How much charge puts NBe¹⁰⁺'s 2pπ level at −12.5?

An electron in ℝ³ has H = −½Δ − λ(7/r_A + 4/r_B) in atomic units, with A and B fixed 0.6 apart. 2pπ is the lowest level with axial angular momentum 1. We enclose the coupling λ at which its energy is −12.5.

Bounds are rounded outwards (lower ones down, upper ones up), and the denominator ⟨P·WP⟩ is rounded down. Gaps come from the printed bounds.

Put ξ = (r_A+r_B)/0.6, η = (r_B−r_A)/0.6 and ψ = (x+iy)e^(−1.5ξ)P(ξ,η), with AB along z. Times 2r_Ar_B, the equation becomes LP = λWP, with W = 6.6ξ + 1.8η ≥ 4.8 and
LP = −(ξ²−1)(P_ξξ − 3P_ξ) − 4ξ(P_ξ − 1.5P) − (1−η²)(P_ηη − 2.25P) + 4ηP_η.
L is symmetric for the weight [(ξ²−1)(1−η²)]e^(−3ξ), under which ξ and η are independent, with ⟨ξ⟩ = 7/4, ⟨ξ²⟩ = 10/3, ⟨ξ³⟩ = 251/36, ⟨ξ⁴⟩ = 145/9, ⟨η²⟩ = 1/5, ⟨η⁴⟩ = 3/35, ⟨η⁶⟩ = 1/21 and ⟨η⁸⟩ = 1/33.

λ is the lowest eigenvalue of this problem, and Temple's bound needs a floor ρ under the second. The values of 1/λ are the eigenvalues of the attraction relative to −½Δ + 12.5. For one charge Z they are (1/5)Z times 1/2 (once), 1/3, 1/4, …, from hydrogen's levels at m = 1. By Weyl's inequality, the sum's second is at most A's second plus B's first. So 1/λ₂ ≤ (7/5)(1/3) + (4/5)(1/2), and ρ = 15/13 will do. Adding the two top ones already gives λ ≥ 10/11.

L acts as
L(1) = 2.25 + 6ξ − 2.25η²,
L(η) = 6.25η + 6ξη − 2.25η³,
L(ξ) = −3 − 1.75ξ + 9ξ² − 2.25ξη²,
L(η²) = −2 + 12.25η² + 6ξη² − 2.25η⁴,
so P = 8 + ξ + 5η + 3η² has LP = 9 + 46.25ξ + 31.25η + 9ξ² + 30ξη + 18.75η² + 15.75ξη² − 11.25η³ − 6.75η⁴ and WP = 52.8ξ + 14.4η + 6.6ξ² + 34.8ξη + 9η² + 19.8ξη² + 5.4η³.
Then ⟨P·LP⟩/⟨P·WP⟩ ≈ 1439.52/1380.88, the mean, is between 1.0424 and 1.0425, so λ ≤ 1.0425. The residual f = LP − 1.04WP is
9 − 8.662ξ + 16.274η + 2.136ξ² − 6.192ξη + 9.39η² − 4.842ξη² − 16.866η³ − 6.75η⁴.
Averaged over η, f² is about 126.75 − 222.94ξ + 145.48ξ² − 41.141ξ³ + 4.5625ξ⁴, and its exact coefficients give ⟨f²⟩ ≤ 8.21. The variance is at most ⟨f²/W⟩/⟨P·WP⟩, and W ≥ 4.8 puts that under 8.21/(4.8×1380.88) ≤ 0.00124. Temple's bound, mean − variance/(ρ − mean), is λ ≥ 1.0424 − 0.00124/(15/13 − 1.0425) ≥ 1.031.

Goerisch's device recovers what W ≥ 4.8 wastes: for any polynomial w, ⟨f²/W⟩ ≤ 2⟨fw⟩ − ⟨Ww²⟩ + ⟨(f−Ww)²⟩/4.8. From 1.72 at w = 0, the best w of degrees (0,1) in ξ and η gives 1.43 (λ ≥ 1.0330), (1,2) gives 1.14 (λ ≥ 1.0349), (1,4) gives 0.790 (λ ≥ 1.0372), (2,6) gives 0.651 (λ ≥ 1.0381) and (4,8) gives 0.624 (λ ≥ 1.0383).

At w = 0, dropping any term but the 8 from 8 + ξ + 5η + 3η² leaves [0.89, 1.07] without 5η, [1.004, 1.045] without ξ and [0.967, 1.047] without 3η².

Lehmann's method maximizes Temple's bound over all P of given degrees in ξ and η, still with ρ = 15/13. The small w has the same degrees as P, and the large w, which the gap refers to, one more in ξ and two more in η. Each row raises whichever degree turns out to help more.
degrees | λ ≥ (small w) | λ ≥ (large w) | λ ≤ | gap/λ | time
(0,0) | 0.825 | 0.953 | 1.065 | 11% | 2 ms
(0,1) | 0.947 | 0.999 | 1.049 | 4.8% | 3 ms
(0,2) | 1.008 | 1.027 | 1.045 | 1.7% | 4 ms
(1,2) | 1.0361 | 1.0392 | 1.0421 | 0.28% | 10 ms
(1,3) | 1.04026 | 1.04108 | 1.04188 | 0.077% | 20 ms
(2,3) | 1.04137 | 1.04161 | 1.04183 | 0.021% | 40 ms
(2,4) | 1.041692 | 1.041756 | 1.041823 | 0.0064% | 50 ms
(3,4) | 1.041796 | 1.041808 | 1.041821 | 0.0012% | 0.1 s
(4,4) | 1.0418090 | 1.0418149 | 1.0418200 | 0.00049% | 0.2 s

By scaling, charges 7 and 4 at the distance 0.6λ have the energy (−12.5)/λ². By the virial theorem, distance times energy falls as they part, so NBe¹⁰⁺ at 0.6 has 2pπ above (−12.5)/1.041814 ≥ −12.00.